An infinite buckled honeycomb sheet of SiO, with a cell of 5.5 bohr and model ions

The sheet has two axes of 5.5 bohr at 120°, and each cell holds Si at (1/3, 2/3, 0.5) and O at (2/3, 1/3, −0.5), given as two fractions of those axes and a height z in bohr. The atoms are clamped model ions, with Z = 4, r_c = 1 for Si, and Z = 6, r_c = 0.55 for O. They repel as point charges, and attract an electron by −Z[erf(2r/r_c + 2) + erf(2r/r_c − 2)]/2r. Electrons, N = 10 per cell, move in all of three-dimensional space with kinetic energy p²/2 and repulsion 1/r (atomic units). Bound the ground-state energy per cell, e, in the limit of large periodic supercells. Then do the same for a second geometry (checkerboard sheet), with N = 10. That sheet has two perpendicular axes of 4.9 bohr, and each cell holds Si at (0, 0, 0) and O at (1/2, 1/2, 0), given as two fractions of those axes and a height z in bohr.

Bounds are rounded outwards (lower ones down, upper ones up). Gaps, percentages and bounds on energy differences come from the printed numbers.

From below. Replace the repulsion by erf(r/s)/r with s = 1.2, which is smaller and has a positive Fourier transform. Its energy then lies above its tangent at any reference charge (Onsager). Neutralize each ion by Gaussian clouds ∝ exp(−r²/w²), with the charges Si 2.1 (w = 2) + 1.9 (w = 2.8); O 3.4 (w = 1.3) + 2.6 (w = 1.2). The electrons become independent, and a cloud of charge q adds q erf(r/√(w² + s²))/r to its ion's potential, which makes it short-ranged:

r | 0.4 | 0.7 | 1 | 2 | 3
Si | 1.3 | 0.55 | −0.36 | −0.57 | −0.15
O | 0.53 | −3.0 | −2.4 | −0.31 | −0.029

The constants per cell are −N/(s√π) = −4.702 for the electrons' self-energy, −12.009 for the clouds', and 2.764 from the leftover repulsions Σqq′ erfc(d/√(w² + w′² + s²))/d between sites at distance d. They come from these pairs, at unrounded d:

pair | d | number per cell | energy
Si–O | 3.329 | 3 | 2.431
Si–Si | 5.500 | 3 | 0.289
O–O | 5.500 | 3 | 0.006
Si–O | 6.429 | 3 | 0.034
Si–O | 8.461 | 6 | 0.002
others | – | – | 0.002

Neumann walls can only lower the levels, so cut space at a centred slab of thickness 12. Outside it the potential exceeds −0.0051, so nothing there lies below the Fermi level, −0.0312. Each screened ion's potential is negative from the walls on, so adding its mirror images lowers the potential inside and makes it periodic. Those bands are certified with 1966 cosine and plane waves, where a Schur complement for the others costs 0.018, and on 100 k-points, where concavity in k costs 0.029. With both allowances they sum to at least −5.332, and the occupied ones, with all but the farthest waves' part of that complement, are:

band | near k = 0 | sampled range | electrons | energy
1 | −1.295 | −1.295 to −1.266 | 2 | −2.551
2 | −0.421 | −0.586 to −0.421 | 2 | −1.070
3 | −0.354 | −0.502 to −0.354 | 2 | −0.847
4 | −0.354 | −0.376 to −0.317 | 2 | −0.693
5 | −0.204 | −0.204 to −0.021 | 1.72 | −0.131
6 | −0.024 | −0.044 to 0.075 | 0.28 | −0.009
The energies total −5.301. Concavity, the farthest waves and rounding take off another 0.031.

From above. Take Bloch orbitals that vanish on the walls (1857 waves, periodic parts frozen around each of 25 k-points). Confining the electric field to the slab can only raise its energy (Thomson), which bounds the electrostatics by an Ewald sum over mirror images, whose cores only repel. The freezing damps exchange at separation r by no more than a factor 1 − (r/13)², and what lies beyond is negative and dropped.

trial state | kinetic | ions and Hartree ≤ | exchange ≤ | e ≤ | time
unpolarized | 7.331 | −19.179 | −3.494 | −15.34 | 19 s

The lower bound depends on the clouds as follows, each with its own s. The sums list the three constants in the order above, and gaps are relative to the trial state's exchange energy.

clouds | s | constants + bands | e ≥ | gap to −15.34, over 3.494 | time
points (w = 0) | 1.9 | −2.969 − 15.441 + 0.287 − 4.225 | −22.35 | 201% | 26 s
Si 4 (w = 2.4); O 6 (w = 1.3) | 1.2 | −4.702 − 11.759 + 2.776 − 5.610 | −19.30 | 113% | 30 s
Si 2.1 (w = 2) + 1.9 (w = 2.8); O 3.4 (w = 1.3) + 2.6 (w = 1.2) | 1.2 | −4.702 − 12.009 + 2.764 − 5.332 | −19.28 | 113% | 26 s

At fixed clouds, s trades two losses, measured here in the best trial state: the dropped repulsion erfc(r/s)/r, mirror images included, and the energy of the density's fluctuations about its mean.

s | dropped repulsion | fluctuations | constants + bands | e ≥
0.54 | 0.313 | 7.22 | −10.448 − 13.604 + 2.188 − 1.819 | −23.69
0.84 | 0.777 | 3.77 | −6.717 − 12.952 + 2.393 − 2.965 | −20.25
1.2 | 1.60 | 2.10 | −4.702 − 12.009 + 2.764 − 5.332 | −19.28
1.5 | 2.47 | 1.43 | −3.761 − 11.191 + 3.182 − 7.972 | −19.75
1.8 | 3.48 | 1.03 | −3.134 − 10.398 + 3.704 − 10.895 | −20.73

The walls can also be moved in. The spreads are the electrons' uncertified rms z.

slab | potential outside ≥ | e ≥ (Neumann) | spread | e ≤ (Dirichlet) | spread
8 | −0.094 | −19.38 | some at the floor | −15.23 | 1.24
10 | −0.023 | −19.30 | 1.34 | −15.32 | 1.32
12 | −0.0051 | −19.28 | 1.31 | −15.34 | 1.35

So −19.28 ≤ e ≤ −15.34, a gap of 0.394 per electron. Per cell it is 113% of the trial exchange energy and 26% of the upper bound's size. Narrowing the slab to 8 costs 0.10 below and 0.11 above, and there the proved floor outside, which is not sharp, limits the Fermi level. At s = 1.2 the two losses make up 40.6% and 53.3% of the gap, and the band sum's allowances 1.2%, which leaves 4.9% for the rest.

The second sheet. With s = 1.2 and the clouds Si 2.1 (w = 1.8) + 1.9 (w = 3); O 6 (w = 1.2), the pair terms include 2.734 from 4 Si–O at 3.465, 0.394 from 2 Si–Si at 4.900, 0.013 from 2 O–O at 4.900 and 0.047 from 2 Si–Si at 6.930. In a slab of 11, the floor outside is −0.0082 and the bands fill to −0.0156:

band | parity | near k = 0 | sampled range | electrons | energy
1 | even in z | −1.306 | −1.306 to −1.237 | 2 | −2.543
2 | even in z | −0.391 | −0.662 to −0.391 | 2 | −1.165
3 | even in z | −0.374 | −0.588 to −0.326 | 2 | −0.869
4 | odd in z | −0.410 | −0.410 to −0.252 | 2 | −0.663
5 | even in z | −0.221 | −0.226 to 0.001 | 1.6 | −0.170
6 | odd in z | 0.038 | −0.061 to 0.085 | 0.4 | −0.018
The energies total −5.428. Concavity, the farthest waves and rounding take off another 0.042.

trial state | kinetic | ions and Hartree ≤ | exchange ≤ | e ≤ | time
unpolarized | 7.658 | −19.348 | −3.591 | −15.28 | 10 s

clouds | s | constants + bands | e ≥ | gap to −15.28, over 3.591 | time
points (w = 0) | 1.9 | −2.969 − 15.441 + 0.280 − 4.336 | −22.47 | 200% | 5 s
Si 4 (w = 2.4); O 6 (w = 1.3) | 1.2 | −4.702 − 11.759 + 3.193 − 6.057 | −19.33 | 113% | 4 s
Si 2.1 (w = 1.8) + 1.9 (w = 3); O 6 (w = 1.2) | 1.2 | −4.702 − 12.335 + 3.208 − 5.470 | −19.30 | 112% | 5 s

s | dropped repulsion | fluctuations | constants + bands | e ≥
0.54 | 0.333 | 7.14 | −10.448 − 14.109 + 2.561 − 1.819 | −23.82
0.84 | 0.832 | 3.70 | −6.717 − 13.377 + 2.788 − 2.937 | −20.25
1.2 | 1.73 | 2.05 | −4.702 − 12.335 + 3.208 − 5.470 | −19.30
1.5 | 2.71 | 1.38 | −3.761 − 11.445 + 3.692 − 8.332 | −19.85
1.8 | 3.84 | 0.992 | −3.134 − 10.594 + 4.307 − 11.530 | −20.96

slab | potential outside ≥ | e ≥ (Neumann) | spread | e ≤ (Dirichlet) | spread
7 | −0.12 | −19.47 | some at the floor | −15.11 | 1.09
9 | −0.032 | −19.32 | some at the floor | −15.25 | 1.18
11 | −0.0082 | −19.30 | 1.18 | −15.28 | 1.22

So −19.30 ≤ e ≤ −15.28, a gap of 0.402 per electron. Per formula unit, the second energy minus the first lies between −3.96 and 4.00, though the upper bounds alone differ by 0.06.